How deep could a level of three bosons on a centre of charge 2 lie in the sector S?

Three identical spinless bosons of unit mass and charge −1 move around a fixed charge Z = 2. In the continuum and in atomic units, H = Σᵢ(pᵢ²/2 − 2/rᵢ) + Σᵢ<ⱼ 1/rᵢⱼ. The sector S has L = 0 and even parity, with multiplets at E₁ ≤ E₂ ≤ … (by min–max, so that Eₖ is the continuum's edge if there are fewer than k). Enclose E₁.

Bounds and ranges are rounded outwards (lower ends down, upper ends up), with the blocks' levels rounded down. The shares kept and each step's gap come from the printed numbers.

Without repulsion the orbitals lie at −2/n², and S begins with 1s³ at −6; 1s²2s at −4.5. So E₁ ≥ −6. As Z → ∞ the lowest level becomes 1s³. The hydrogenic Slater integrals of 1s³, in units of Z, are F⁰ = 5/8 for 1s².

For a projector P on pair functions, Cauchy–Schwarz gives 1/r₁₂ ≥ P(P r₁₂ P)⁻¹P (Bazley). With a single function this replaces ⟨1/r₁₂⟩ by 1/⟨r₁₂⟩. At Z = 2 the three pairs of 1s³ S are:
pair | number | ⟨1/r₁₂⟩ | ⟨r₁₂⟩ | share kept
1s² S | 3 | F⁰ = 1.250 | 1.094 | 73%
Summed over pairs, that keeps 2.74 of a repulsion of 3.75.

Let P cover all pairs from 1s, so that a boson outside this set feels no repulsion. Lower all omitted orbitals of each l to the first of them, written for instance ≥2s (Fox). This comparison Hamiltonian splits into blocks. The inner block, with all three in the set, has one state, at −3.258. The others have infinitely degenerate levels. Here are the lowest few, one for each symmetry of the core, which is named by its largest component:
1s² S + ≥2s: −3.086 − 2/4 ≥ −3.586
1s + ≥2s, ≥2s: −2.000 − 2/4 − 2/4 ≥ −3.000
The first undercuts −3.258, so E₁ ≥ −3.586.

Next we add hydrogenic shells or compact orbitals r^(l+j) exp(−4r), j = 0, 1, …, whose one-boson levels are also replaced by lower bounds. Compact (1,1) means one s and one p in all. At each step E₁ lies above the lesser of the two block columns, and below full CI in the same orbitals, all verified in interval arithmetic. Gaps are relative to 2.950, the best CI energy's rise above −6, and times leave out the integrals and the other moves.
step | added | states | inner block's lowest level | lowest other block | CI | gap | seconds | other moves tried, and their gaps
1 | 1s | 1 | −3.258 | S + ≥2s at −3.586 | −2.249 | 45% | 0.03 | –
2 | 2s–3s | 10 | −3.310 | S + ≥4s at −3.189 | −2.958 | 12% | <0.01 | compact (1,1): 34%
3 | compact (1,1) | 24 | −3.193 | S + ≥4s at −3.107 | −2.993 | 6.8% | 0.01 | 4s: 12%
4 | compact (2,2,1) | 59 | −3.114 | S + ≥4s at −3.060 | −3.027 | 2.9% | 0.02 | 4s: 6.7%
5 | compact (3,3,2,1) | 140 | −3.083 | S + ≥4s at −3.045 | −3.041 | 1.4% | 0.04 | 4s: 2.9%; 2p: 2.3%
6 | compact (5,4,3,2) | 345 | −3.072 | S + ≥4s at −3.040 | −3.047 | 0.85% | 0.2 | 4s: 1.4%; 2p: 1.2%
7 | compact (7,6,5,4,3) | 1237 | −3.064 | S + ≥4s at −3.036 | −3.050 | 0.47% | 0.2 | 4s: 0.85%; 2p: 0.75%
8 | 2p | 1374 | −3.064 | S + ≥4s at −3.036 | −3.050 | 0.47% | 0.2 | 4s: 0.47%
9 | 3p | 1526 | −3.064 | S + ≥4s at −3.036 | −3.050 | 0.47% | 0.2 | 4s: 0.47%
Step 2 moves the limiting block's ≥2s to ≥4s, worth 2(1/4 − 1/16) = 0.375, and the bound, now set by the inner block, gains 0.276. Thus −3.064 ≤ E₁ ≤ −3.050, from step 9.

These diagnostics are uncertified, and use unrounded values. The last CI state's repulsion of 2.12 comes mainly from the pair symmetries below. The fourth column is the share that the projection misses in each step's own CI state, or a dash if that has no such pairs. The last is how far the lowest inner level, whichever state that then is, falls if this symmetry's repulsion is dropped.
symmetry | pairs | repulsion | missed at steps 1–9 | fall
S | 2.97 | 2.10 | 27%, 13%, 5.1%, 2.4%, 1.4%, 0.97%, 0.58%, 0.57%, 0.57% | 2.94
P° | 0.03 | 0.0190 | –, –, 14%, 5.4%, 2.4%, 1.8%, 0.95%, 0.93%, 0.93% | 0.0436
In all 0.012 is missed, 98% of it in S pairs, against a last gap of 0.014. Traces aside, the CI state (in brackets, the inner block's) has 2.972 (2.974) s and 0.026 (0.024) p bosons, and in unscreened orbitals it includes 52% (53%) 1s³, 43% (41%) 1s²2s, 2.0% (1.8%) 1s2s² and 0.64% (0.60%) 1s2p².

The S continuum starts at the lowest S level of two bosons, which a separate calculation puts in [−2.904, −2.903]. So E₁ is bound by 0.146 to 0.161. With the inner block's next level in place of its lowest, the lower bound on E₂ first clears −3.050 at step 5, with −3.045, and reaches −3.036 at step 7, which proves E₂ − E₁ ≥ 0.014.

Beyond first order, Δ = E₁ + (3/2)Z² − 1.87500Z lies in [−0.814, −0.800]. Projection and CI at other charges give:
Z = 4 (1s–2s + 25 compact): E₁ in [−17.356, −17.298], Δ in [−0.856, −0.798]
Z = 6 (1s–2s + 25 compact): E₁ in [−43.657, −43.549], Δ in [−0.907, −0.799]